Sturmian bounds for H₆⁵⁺ as an evenly spaced chain

Nuclei 1–6, each of charge 1, are fixed on the z axis at 0, 1.2, 2.4, 3.6, 4.8 and 6. An electron in ℝ³, at distances r₁, …, r₆ from them, has H = −½Δ − 1/r₁ − … − 1/r₆ in atomic units. We enclose its ground energy E.

Bounds are rounded outwards (lower ones down, upper ones up), and the ratios Mv/v up for E's lower bound and down for its upper one. Gaps and percentages of −E come from the printed bounds.

The point group D∞h makes the sites within {1,6}, {2,5} and {3,4} equivalent. The table gives the distances Rᵢⱼ, the potential of the other charges Zⱼ, and ⟨H⟩ (rounded up) in each nucleus's own 1s orbital. Distances, overlaps and matrices are shown rounded, but used unrounded.
site | to 1 | to 2 | to 3 | to 4 | to 5 | to 6 | Σ Zⱼ/Rᵢⱼ | 1s energy
1 | 0 | 1.2 | 2.4 | 3.6 | 4.8 | 6 | 1.90 | −2.22
2 | 1.2 | 0 | 1.2 | 2.4 | 3.6 | 4.8 | 2.57 | −2.72
3 | 2.4 | 1.2 | 0 | 1.2 | 2.4 | 3.6 | 2.78 | −2.92
Site 3 gives E ≤ −2.92, and merging all 6 units of charge gives E ≥ −18.

In the inner product of −½Δ + k²/2, k/rᵢ = Σₙ Pᵢₙ/n, where Pᵢₙ projects on the n² Sturmians of shell n about site i (hydrogen orbitals, all with exponent k). So H ≥ −k²/2 exactly when K = Σ ZᵢPᵢₙ/n is at most k (Birman–Schwinger). Past shell N, replacing 1/n by 1/(N+1) raises K and gives a lower bound on E, while replacing it by 0 gives an upper bound. As Σₙ Pᵢₙ = 1, either leaves a finite matrix.

For N = 1, K ≤ 3 + ½Σ ZᵢPᵢ₁, and that sum's nonzero eigenvalues are those of Mᵢⱼ = S(Rᵢⱼ)Zⱼ, with the overlap S(R) = (1+kR)e^(−kR). For a positive v, the top one lies between the least and greatest (Mv)ᵢ/vᵢ (Collatz–Wielandt). At k = 3.6, S(1.2) = 0.071, S(2.4) = 0.0017 and the rest are under 0.0005. Here are M, with its columns summed over equivalent sites, and a v:
M | 1,6 | 2,5 | 3,4 | v | Mv/v
1 | 1.000 | 0.071 | 0.002 | 1 | 1.073
2 | 0.071 | 1.000 | 0.072 | 1 | 1.144
3 | 0.002 | 0.072 | 1.071 | 1 | 1.145
So K ≤ 3 + 1.145/2 ≤ 3.6, and E ≥ −6.48.
For the upper bound, K ≥ Σ ZᵢPᵢ₁. At k = 1.75, S(1.2) = 0.380, S(2.4) = 0.078, S(3.6) = 0.013, S(4.8) = 0.0021 and the rest are under 0.0005. Here are M, with its columns summed over equivalent sites, and a v:
M | 1,6 | 2,5 | 3,4 | v | Mv/v
1 | 1.000 | 0.382 | 0.091 | 2 | 1.755
2 | 0.382 | 1.013 | 0.458 | 3 | 1.878
3 | 0.091 | 0.458 | 1.380 | 4 | 1.768
So K reaches 1.755 ≥ 1.75, and E ≤ −1.53125.

More shells, with k tuned, give these bounds in interval arithmetic. Only functions invariant under D∞h are needed, as the ground state is positive.
N | functions | tail 6/(N+1) | lower | upper | gap/(−E) | time
1 | 3 | 3 | −6.37 | −1.58 | 146% | 20 ms
2 | 9 | 2 | −4.21 | −2.12 | 64% | 10 ms
3 | 18 | 3/2 | −3.63 | −2.59 | 32% | 10 ms
4 | 30 | 6/5 | −3.43 | −2.87 | 17% | 10 ms
6 | 63 | 6/7 | −3.31 | −3.17 | 4.3% | 20 ms
8 | 108 | 2/3 | −3.290 | −3.246 | 1.3% | 30 ms
12 | 234 | 6/13 | −3.281 | −3.270 | 0.34% | 70 ms
16 | 408 | 6/17 | −3.2789 | −3.2745 | 0.13% | 0.2 s
20 | 630 | 2/7 | −3.2782 | −3.2758 | 0.073% | 0.5 s
From N = 12 to 20 the gap falls like N^−3.0. The upper bound passes site 3's −2.92 by N = 6. An uncertified Ritz calculation in 294 Gaussians gives −3.2773.

A cut only misprices the weight beyond it. Here, uncertified, are the N = 20 trial state's weights ⟨Pᵢₙ⟩ in percent, the Gaussians' ⟨1/rᵢ⟩ = −∂E/∂Zᵢ, and the same derivative of the N = 2 lower bound.
site | n=1 | 2 | 3 | 4 | 5 | 6 | 7 | n>7 | ⟨1/rᵢ⟩ | at N=2
1 | 1.5 | 5.4 | 13.0 | 19.2 | 20.3 | 16.5 | 10.0 | 14.1 | 0.380 | 0.877
2 | 14.5 | 19.4 | 24.2 | 18.5 | 11.4 | 5.5 | 2.6 | 3.9 | 0.673 | 1.15
3 | 40.9 | 29.1 | 19.1 | 5.5 | 3.3 | 0.5 | 0.6 | 1.0 | 1.06 | 1.39
So ⟨−½Δ⟩ ≈ −3.277 + 2×0.380 + 2×0.673 + 2×1.06 ≈ 0.95. Cutting only some sites from 20 shells to 2 drops the lower bound from −3.279 to −3.755 for {1,6} (15% of −E), −3.483 for {2,5} (6.2%) and −3.340 for {3,4} (1.9%).

Multiplying every length by t, at N = 20, with the nuclear repulsion U ≥ 7.250/t:
t | E | gap/(−E) | E + U at least
0.25 | [−7.98984, −7.98898] | 0.011% | 21.0
0.5 | [−5.2630, −5.2616] | 0.027% | 9.23
0.75 | [−4.0108, −4.0090] | 0.045% | 5.65
1 | [−3.2782, −3.2758] | 0.073% | 3.97
1.25 | [−2.7930, −2.7900] | 0.11% | 3.00
1.5 | [−2.4464, −2.4426] | 0.16% | 2.38
2 | [−1.9827, −1.9770] | 0.29% | 1.64
E rises with t (Lieb–Simon), so each row's lower bound holds out to the next, starting from −18 at t = 0. That keeps E + U above hydrogen's −0.5 for all t ≤ 2.